Inner projections for two particles on a sphere, with inverse-quartic repulsion

Two spin-½ fermions on the surface of a sphere in ℝ³ have H = −½(∇₁² + ∇₂²) + V, with V = 5/r⁴ along the chord r, for unit radius. E is the lowest level of symmetry ³D°, whose states are functions of r times (x₁y₂ − x₂y₁)(z₁ + z₂) + (x₁z₂ − x₂z₁)(y₁ + y₂).

Bounds are rounded outwards (lower ones down, upper ones up). Gaps come from the printed numbers.

Write the state as f(r) times the free state with orbital momenta 1 and 2. On f, H = 4 + K + V, and means ⟨…⟩ have the weight r³(4 − r²)² on [0, 2]. Here Krᵏ = ¼k(k + 8) rᵏ − k(k + 2) rᵏ⁻², so Kr = −3/r + (9/4)r and Kr² = −8 + 5r². Its levels are 0, 5, 12, … ⟨Krᵏ⟩ = 0 and ⟨r⟩ = 128/105 give ⟨r⁻¹⟩ = 32/35, ⟨r²⟩ = 8/5, ⟨r³⟩ = 512/231, ⟨r⁴⟩ = 16/5, ⟨r⁵⟩ = 2048/429, ⟨r⁶⟩ = 256/35, ⟨r⁷⟩ = 8192/715 and ⟨r⁸⟩ = 128/7.

Schwarz's inequality gives V ≥ |g⟩⟨g|/⟨g²/V⟩ for any g. Choosing g = (K − ε)f makes this weaker repulsion solvable: it lifts as many of K's levels above ε as the quadratic form G = ⟨fg⟩ + ⟨g²/V⟩ has negative directions. Try f = 1, with Kf = 0 and 1/V = r⁴/5:
⟨r⁴f²⟩ = ⟨r⁴⟩ = 16/5.
So G = (16/25)ε² − ε, negative from 0 to 1.563. Hence E − 4 ≥ 1.562.

At ε = 2.486, one level must be lifted:
f = 1 − 1.9r − 0.39r²
g = 5.7/r + 0.634 + 0.4484r − 0.98046r²
⟨fg⟩ ≈ ⟨5.7/r − 10.196 − 2.9792r − 2.07968r² + 1.687998r³ + 0.3823794r⁴⟩ ≈ −6.97887
⟨g²/V⟩ ≈ ⟨6.498r² + 1.44552r³ + 1.102743r⁴ − 2.121735r⁵ − 0.2084321r⁶ − 0.1758553r⁷ + 0.1922604r⁸⟩ ≈ 6.97682.
G ≈ −0.00205 < 0, so E − 4 ≥ 2.486. Bazley's projection on 1, 2, 4, 8 and 16 of K's eigenfunctions gives 1.562, 2.402, 2.5099, 2.51257 and 2.5133882.

Building f from the first n of 1, r, r², …, with Rayleigh–Ritz in r, r², r³, …, encloses E − 4. Gaps are relative to V's shift of this level, about 2.51.
n | lower | upper | gap | time
2 | 2.460 | 2.550 | 3.6% | 8 ms
3 | 2.486 | 2.524 | 1.5% | 10 ms
4 | 2.507 | 2.520 | 0.52% | 10 ms
6 | 2.51295 | 2.51360 | 0.026% | 20 ms
8 | 2.51333 | 2.51348 | 0.0060% | 30 ms
12 | 2.5133900 | 2.5133939 | 0.00016% | 80 ms
16 | 2.51339161 | 2.51339178 | 6.8×10⁻⁶% | 0.12 s
24 | 2.51339168942 | 2.51339168965 | 9.2×10⁻⁹% | 0.27 s
So 6.51339168942 ≤ E ≤ 6.51339168965.